The equation of state of the attractive Hubbard model on a two-dimensional net with triangles, hexagons and three sites per cell

Spin-½ electrons move on an infinite two-dimensional lattice with sites A, B and C in each cell. Each cell's bonds, with the far end's cell offset in brackets, are of five types:
  α: A–B, A–B(1,0)
  β: A–C
  γ: B–C, C–B(1,0)
  δ: C–C(1,0)
  ζ: B–A(1,1)
Coordination numbers are 4 for A, and 5 for B and C.

  H = −Σ_bonds t T_ij + Σ_sites U d_i,

with T_ij = Σ_σ (c†_iσ c_jσ + h.c.), n_i = n_i↑ + n_i↓ and d_i = n_i↑ n_i↓. Here t = 1 and U = −4. Let e(n) be the ground-state energy per site at n electrons per site. What do bounds on it prove about the chemical potential, the charge gap at n = 4/3 and phase separation?

Bounds are rounded outwards (lower ones down, upper ones up), the lines' intercepts down and trial values Φ up. Percentages come from the printed numbers.

Lower bounds come from Anderson's argument. In a symmetry-averaged state equivalent terms have equal means, so one cell of H − μ Σ n_i has the same mean as any cluster operator h with the same total coefficient for each type of term. That mean is at least the lowest level of h over all particle numbers, or the sum of these if several clusters share h. The coefficients are optimized on the sites B00 A11 B11 C11 (I) and A00 C00 B10 C10 (II), and then on A00 B00 C00 A10 B10 C10 B20 A21, there with T_ij and S_i·S_j allowed on further pairs (S_i the spin at i), in 6 s a point. Sites are named by position, so B10 is site B of cell (1,0). Upper bounds are from mean-field states or strips in matrix-product states of bond dimension up to 64. The gap between the two is given relative to the energy that the upper bound gains over uncorrelated sites, filled at random so as to minimize just the on-site terms.

At n = 4/3, with sites numbered from 1 as listed, the coefficients on four sites, at μ = −0.26, round to
  h on I = −1.81 T_23 − 0.78 T_24 − 0.75 T_34 − T_12 − 4.19 d_2 − 0.96 d_1 − 2.77 d_3 + 0.12 d_4 + 0.49 n_2 + 0.13 n_1 + 0.42 n_3 − 0.45 n_4.
  h on II = −0.19 T_13 − 0.22 T_12 − 0.67 T_23 − 0.58 T_34 − T_24 + 0.19 d_1 − 0.27 d_3 − 1.53 d_2 − 2.59 d_4 − 0.23 n_1 − 0.29 n_3 + 0.01 n_2 + 0.7 n_4.
With 0, 1, 2, … electrons the lowest levels are about 0.00, −2.23, −5.92, −6.30, −7.018, −7.021, −7.025, −6.57, −6.62 on I; 0.00, −1.46, −3.48, −3.71, −3.873, −3.859, −3.868, −3.868, −3.82 on II. The proved minima give e ≥ [−7.0250 − 3.8730 − 0.26 × 4]/3 ≥ −3.980. A separate certificate, not shown, has less rounded coefficients, and its own minima over all particle numbers give −3.978.

The table's other lower bounds, including all those on 8 sites, come from separate certificates that are not shown. Unless stated otherwise, what follows uses the better lower bound in each row. Each certificate holds at every density, as a line of slope μ below e(n).
n | lower bound, 4 sites | lower bound, 8 sites | upper bound | uncorrelated sites | gap | the better bound's line
1/3 | −1.781 | −1.596 | −1.370 | −0.667 | 32% | −0.437 − 3.479n
2/3 | −3.082 | −2.606 | −2.280 | −1.333 | 34% | −0.987 − 2.429n
1 | −3.691 | −3.313 | −2.914 | −2.000 | 44% | −1.443 − 1.87n
4/3 | −3.978 | −3.759 | −3.395 | −2.667 | 50% | −2.961 − 0.599n
5/3 | −4.012 | −3.905 | −3.748 | −3.333 | 38% | −3.277 − 0.377n
Exactly, e(0) = 0 and e(2) = −4.

Since e is convex, its slopes on either side of n lie between those of any chords to a lower and a higher density. The best chords give:
  n = 1/3: μ ≥ (−1.596 − 0)/(1/3) ≥ −4.79 and μ ≤ (−2.280 + 1.596)/(1/3) ≤ −2.05
  n = 2/3: μ ≥ (−2.606 + 1.370)/(1/3) ≥ −3.71 and μ ≤ (−3.395 + 2.606)/(2/3) ≤ −1.18
  n = 1: μ ≥ (−3.313 + 1.370)/(2/3) ≥ −2.92 and μ ≤ (−4 + 3.313) ≤ −0.68
  n = 4/3: μ ≥ (−3.759 + 2.280)/(2/3) ≥ −2.22 and μ ≤ (−4 + 3.759)/(2/3) ≤ −0.36
  n = 5/3: μ ≥ (−3.905 + 2.914)/(2/3) ≥ −1.49 and μ ≤ (−4 + 3.905)/(1/3) ≤ −0.28
The charge gap at n = 4/3, the jump of the slope, is at most −0.36 + 2.22 = 1.86. Chords cannot show that it is positive.

If two densities coexist, e is linear between them. That rules out these pairs, and any that enclose them:
  0 and 2/3: mixed with weights 1/2 and 1/2, they have energy at least −1.303, but e(1/3) ≤ −1.370;
  1/3 and 5/3: mixed with weights 1/2 and 1/2, they have energy at least −2.751, but e(1) ≤ −2.914;
  2/3 and 2: mixed with weights 1/4 and 3/4, they have energy at least −3.652, but e(5/3) ≤ −3.748.

At a given μ the density minimizes e − μn. A line a + sn and a trial value Φ of e − μn then require a + (s − μ)n ≤ Φ.
  At μ = −2.9 the state with n = 1/3 reaches −0.403, so n ≤ (−0.403 + 1.443)/(−1.87 + 2.9) ≤ 1.01.
  At μ = −2.2 the state with n = 2/3 reaches −0.813, so n ≥ (−0.813 + 0.437)/(−3.479 + 2.2) ≥ 0.29 and n ≤ (−0.813 + 2.961)/(−0.599 + 2.2) ≤ 1.35.
  At μ = −1.6 the state with n = 1 reaches −1.314, so n ≥ (−1.314 + 0.437)/(−3.479 + 1.6) ≥ 0.46 and n ≤ (−1.314 + 3.277)/(−0.377 + 1.6) ≤ 1.61.
  At μ = −1 the state with n = 5/3 reaches −2.081, so n ≥ (−2.081 + 0.987)/(−2.429 + 1) ≥ 0.76 and n ≤ (−2.081 + 3.277)/(−0.377 + 1) ≤ 1.92.